Casimir bounds for spins 1 on a polyhedron of 5 triangles, 2 quadrilaterals and 3 pentagons

All 11 sites have spin s = 1. H = Σ J Sᵢ·Sⱼ over 19 bonds:
J = 4 on 5–9, 6–7, 8–9, 9–10
J = 3 on 1–2, 1–3, 2–3, 3–4, 3–11, 4–9, 9–11
J = 2 on 1–6, 2–7, 4–5, 4–10, 5–6, 7–8, 8–11, 10–11
Bound E₀, the lowest of its 177,147 energies, by splitting H into solvable pieces.

Bounds are rounded outwards (lower ones down, upper ones up). Gaps, the slack and its shares come from the printed numbers.

If H is a sum of pieces, E₀ is at least the sum of their lowest eigenvalues. S(A) sums the spins on the sites A, so S(A)² = Σ s(s+1) + 2Σ Sᵢ·Sⱼ. Two such spins of sizes a and b, coupled to c (written a ⊗ b → c), have S(A)·S(B) = [c(c+1) − a(a+1) − b(b+1)]/2. Images are under (1 2)(4 11)(5 8)(6 7).

Minimizing each bond, E₀ ≥ −7×3×1×(1 + 1) − 8×2×1×(1 + 1) − 4×4×1×(1 + 1) = −106. That would need S₉·S(4,5,8,10,11) = −5×2 = −10, below its minimum −6.

A star is a site with some of its neighbours. A linear program shares the couplings among stars:
  S₉·S(4,5,8,10,11) ≥ −1×(5 + 1) = −6
  0.5 S₃·S(1,2,4,11) ≥ −0.5×1×(4 + 1) = −2.5
  2 S₄·S(3,5,9,10) ≥ −2×1×(4 + 1) = −10; likewise S₁₁·S(3,8,9,10)
  0.5 S₃·S(1,2,4) ≥ −0.5×1×(3 + 1) = −2; likewise S₃·S(1,2,11)
  2 S₆·S(1,5,7) ≥ −2×1×(3 + 1) = −8; likewise S₇·S(2,6,8)
  3 S₉·S(5,8,10) ≥ −3×1×(3 + 1) = −12
  1.5 S₁·S(2,3) ≥ −1.5×1×(2 + 1) = −4.5; likewise S₂·S(1,3)
Pairs in several pieces get their full J: 2×1.5 = 3 on 1–2; 1.5 + 3×0.5 = 3 on 1–3; 2 + 2×0.5 = 3 on 3–4; 2 + 1 = 3 on 4–9; 3 + 1 = 4 on 5–9, 9–10; 2×2 = 4 on 6–7 (and pairs equivalent by symmetry). So E₀ ≥ −6 − 2.5 − 2×10 − 2×2 − 2×8 − 12 − 2×4.5 = −69.5. No weights do better: ⟨Sᵢ·Sⱼ⟩ = −1.5 on 1–2, 1–3, 2–3; −1 on 1–6, 2–7, 3–4, 3–11, 4–9, 4–10, 5–6, 5–9, 7–8, 8–9, 9–11, 10–11; −2 on 4–5, 6–7, 8–11, 9–10 obeys all such inequalities at this energy. But it makes S(1,2,3)² = 6 + 2×(−3×1.5) = −3, below its minimum 0.

Adding triangles:
  2 S₆·S(1,5,7) ≥ −2×1×(3 + 1) = −8; likewise S₇·S(2,6,8)
  2 S₉·S(5,8,10) ≥ −2×1×(3 + 1) = −8
  1.5 S(1,2,3)² ≥ 0
  3 S₃·S(4,11) ≥ −3×1×(2 + 1) = −9
  S(4,5,9)² ≥ 0; likewise S(8,9,11)²
  0.5 S(4,9,10)² ≥ 0; likewise S(9,10,11)²
  S₁₀·S(4,11) ≥ −1×(2 + 1) = −3
Pairs in several pieces get their full J: 2 + 1 = 3 on 4–9; 2×1 = 2 on 4–10; 2×2 = 4 on 5–9, 6–7; 2 + 2×1 = 4 on 9–10 (and pairs equivalent by symmetry). Subtract the squares' s(s+1) terms, 13.5×2 = 27. So E₀ ≥ −2×8 − 8 − 9 − 3 − 27 = −63. Bicliques such as S(4,11)·S(3,9,10) gain nothing.

Any state's mean energy bounds E₀ from above. A collinear state with 2, 3, 5, 6, 8, 10 down frustrates 2–3, 4–9, 5–6, 9–11 and gives −4×4 − 4×3 − 7×2 + 2 + 3×3 = −31. In a coupled state Sᵢ acts as gᵢS(A) (projection theorem), with g = 1 at first. Joining A to B adds the energy K times the product S(A)·S(B), where K = Σ J gᵢgⱼ over the bonds between them:
  Align S(1,7) to 2: g = 1/2.
  Align S(2,6) to 2: g = 1/2.
  Align S(4,11) to 2: g = 1/2.
  Align S(5,8,10) to 3: g = 1/3.
  S(1,7) with S(2,6), 2 ⊗ 2 → 1: product (2 − 6 − 6)/2 = −5, K = 3×(1/2)×(1/2) + 2×2×(1/2)×(1/2) + 4×(1/2)×(1/2) = 2.75, energy −13.75; g scales by 1/2 and 1/2.
  S(5,8,10) with S₉, 3 ⊗ 1 → 2: product (6 − 12 − 2)/2 = −4, K = 3×4×(1/3) = 4, energy −16; g scales by (12 − 4)/6 = 4/3 and −1/3.
  S₃ with S(5,8,9,10), 1 ⊗ 2 → 3: product (12 − 2 − 6)/2 = 2, K = 0, energy 0; g scales by (2 + 2)/12 = 1/3 and 2/3.
  S(1,2,6,7) with S(3,5,8,9,10), 1 ⊗ 3 → 2: product (6 − 2 − 12)/2 = −4, K = 2×3×(1/4)×(1/3) + 2×2×(1/4)×(8/27) = 43/54, energy −86/27; g scales by (2 − 4)/6 = −1/3 and 4/3.
  S(1,2,3,5…10) with S(4,11), 2 ⊗ 2 → 0: product (0 − 6 − 6)/2 = −6, K = 2×3×(4/9)×(1/2) + 4×2×(32/81)×(1/2) + 2×3×(−8/27)×(1/2) = 164/81, energy −328/27.
So E₀ ≤ −13.75 − 16 − 86/27 − 328/27 = −541/12, with S = 0.

method | certified E₀ | relative gap to −47.625
19 bonds | ≥ −106.000 | 123%
+ 87 stars | ≥ −69.500 | 46%
+ 5 triangles | ≥ −63.000 | 32%
+ 7 bicliques | ≥ −63.000 | 32%
+ mixtures of S(A)², S(B)², S(A)·S(B) on pairs, ≤ 6 connected sites, stars or bicliques (0.3 s) | ≥ −53.912 | 13%
SDP, ⟨O†O⟩ ≥ 0 for O linear in the spins (31 moments, <0.1 s) | ≥ −67.951 | 43%
SDP, O quadratic (827 moments, 0.7 s) | ≥ −48.983 | 2.9%
collinear | ≤ −31.000 | 35%
coupled | ≤ −45.083 | 5.3%
matrix-product state (51 multiplets kept, S = 0, 1 s) | ≤ −47.625 | 0

Uncertified ⟨Sᵢ·Sⱼ⟩, averaged over images, in the matrix-product state (coupled state in brackets): −1.287 (−1.250) on 1–2, −0.397 (−0.333) on 1–3, −1.105 (−1.250) on 1–6, −1.359 (−1.333) on 3–4, −1.080 (−1.185) on 4–5, 0.662 (0.889) on 4–9, −1.223 (−1.185) on 4–10, −0.703 (−0.296) on 5–6, −1.271 (−1.333) on 5–9, −1.476 (−1.250) on 6–7, −1.171 (−1.333) on 9–10. The last split's slack, −47.625 + 63 = 15.375, divides among its pieces by how far their means in that state (from unrounded correlations) exceed their minima:
piece | mean | minimum | share with images
S(4,5,9)² | 2.62 | 0 | 34%
2 S₆·S(1,5,7) | −6.57 | −8 | 19%
1.5 S(1,2,3)² | 2.76 | 0 | 18%
0.5 S(4,9,10)² | 1.27 | 0 | 17%
3 S₃·S(4,11) | −8.15 | −9 | 6%
2 S₉·S(5,8,10) | −7.43 | −8 | 4%
S₁₀·S(4,11) | −2.45 | −3 | 4%
Rounding makes the shares total 102%.